Partition function of an Ising spin glass on a sawtooth ring of 4 triangles

Spins σ = ±1 on sites a to h have H = −ΣJσσ′ over 12 bonds.
J = 1: ab, ac, ag, bc, ce, ef, eg, fg, gh
J = −1: ah, cd, de
Bound ln Z at kT = 1.

Bounds are rounded outwards (lower ones down, upper ones up), and the gaps between them come from the printed numbers.

As a trial state, keep only the tree ac, bc, cd, ce, ef, eg, gh. Correlations multiply along it, with t = tanh(1) = 0.7616, so the other bonds' J⟨σσ⟩ are: ab via c, t²; ag via ce, t³; ah via ceg, −t⁴; de via c, t²; fg via e, t². Gibbs–Bogoliubov adds (3t² + t³ − t⁴)/T to 8 ln 2 + 7 ln cosh(1), so ln Z ≥ 10.427. Retuning the tree's correlations gives 11.448, with gh moving most, to 0.02.

If a random tree contains each bond with probability ρ, then H is the mean of tree models with couplings J/ρ, and convexity bounds ln Z from above. With the two trees
ab, ac, ce, de, ef, fg, gh
ag, ah, bc, cd, ce, eg, fg
equally likely, ln Z ≤ 8 ln 2 + 5 ln cosh(2) + 2 ln cosh(1) ≤ 13.038. Over all 216 spanning trees, ρ is the effective resistance: 1/2 on ac, ag, ce, eg; 5/8 on ab, ah, bc, cd, de, ef, fg, gh. That gives 12.930.

Any n sites can hold Σρ ≤ n − 1, and within that limit the best ρ evens out |J|/ρ. The densest part is the whole graph, with Σ|J| = 12 for seven tree bonds. So ln Z ≤ 8 ln 2 + 7 ln cosh(12/7) ≤ 12.917, whatever the signs.

Splitting Z by the relative signs of some spins merges them into one, which feels the sum of their fields. Each line bounds one branch's ln Z with its own best ρ, after any constant ΣJσσ′/T among the merged spins.
a = h: field b + c + 2g; −1 + 7 ln 2 + ln cosh(2) + 5 ln cosh(9/5) ≤ 10.8461
a = −h: field b + c; 1 + 7 ln 2 + 6 ln cosh(3/2) ≤ 10.9847
a = h = b: field 2c + 2g; 6 ln 2 + 5 ln cosh(2) ≤ 10.784
a = h = −b: field 2g; −2 + 6 ln 2 + ln cosh(2) + 4 ln cosh(3/2) ≤ 6.906
a = −h = b: field 2c; 2 + 6 ln 2 + ln cosh(2) + 4 ln cosh(3/2) ≤ 10.906
a = −h = −b: field 0; 6 ln 2 + 4 ln cosh(3/2) ≤ 7.581
a = h = b = c: field −d + e + 2g; 2 + 5 ln 2 + 4 ln cosh(2) ≤ 10.766
a = h = b = −c: field d − e + 2g; −2 + 5 ln 2 + 4 ln cosh(2) ≤ 6.766
a = h = −b = c: field −d + e + 2g; −2 + 5 ln 2 + 4 ln cosh(2) ≤ 6.766
a = h = −b = −c: field d − e + 2g; −2 + 5 ln 2 + 4 ln cosh(2) ≤ 6.766
a = −h = b = c: field −d + e; 4 + 5 ln 2 + 4 ln cosh(3/2) ≤ 10.888
a = −h = b = −c: field d − e; 5 ln 2 + 4 ln cosh(3/2) ≤ 6.888
a = −h = −b = c: field −d + e; 5 ln 2 + 4 ln cosh(3/2) ≤ 6.888
a = −h = −b = −c: field d − e; 5 ln 2 + 4 ln cosh(3/2) ≤ 6.888
The table sums Z over these branches and those of further splits, giving each its own retuned tree for the lower bound. The spins are picked greedily for the upper bound, in an untimed search. Gaps are relative to ln Z − 8 ln 2, which by enumeration is 5.953.
spins merged | ln Z ≥ | ln Z ≤ | gap | time
ah | 11.471 | 11.611 | 2.4% | 0.07 s
ahb | 11.479 | 11.569 | 1.5% | 0.1 s
ahbc | 11.479 | 11.576 | 1.6% | 0.2 s
ahbce | 11.489 | 11.525 | 0.60% | 0.2 s

Of four rings of 3 bonds, agh is frustrated; of one ring of 4 bonds, none is frustrated. Enumeration gives the levels −10 (×4), −6 (×24), −2 (×96), 2 (×104), … and ln Z = 11.498. Bethe's choice ρ = 1 gives 10.751, which the bounds already show to be too low. At other temperatures, without branching, ln Z is bounded as follows.
T | tree ≥ | exact | reweighted ≤
4 | 5.82 | 5.95 | 6.17
2 | 7.00 | 7.23 | 7.86
1/2 | 21.38 | 21.39 | 24.71
1/4 | 41.38 | 41.39 | 48.70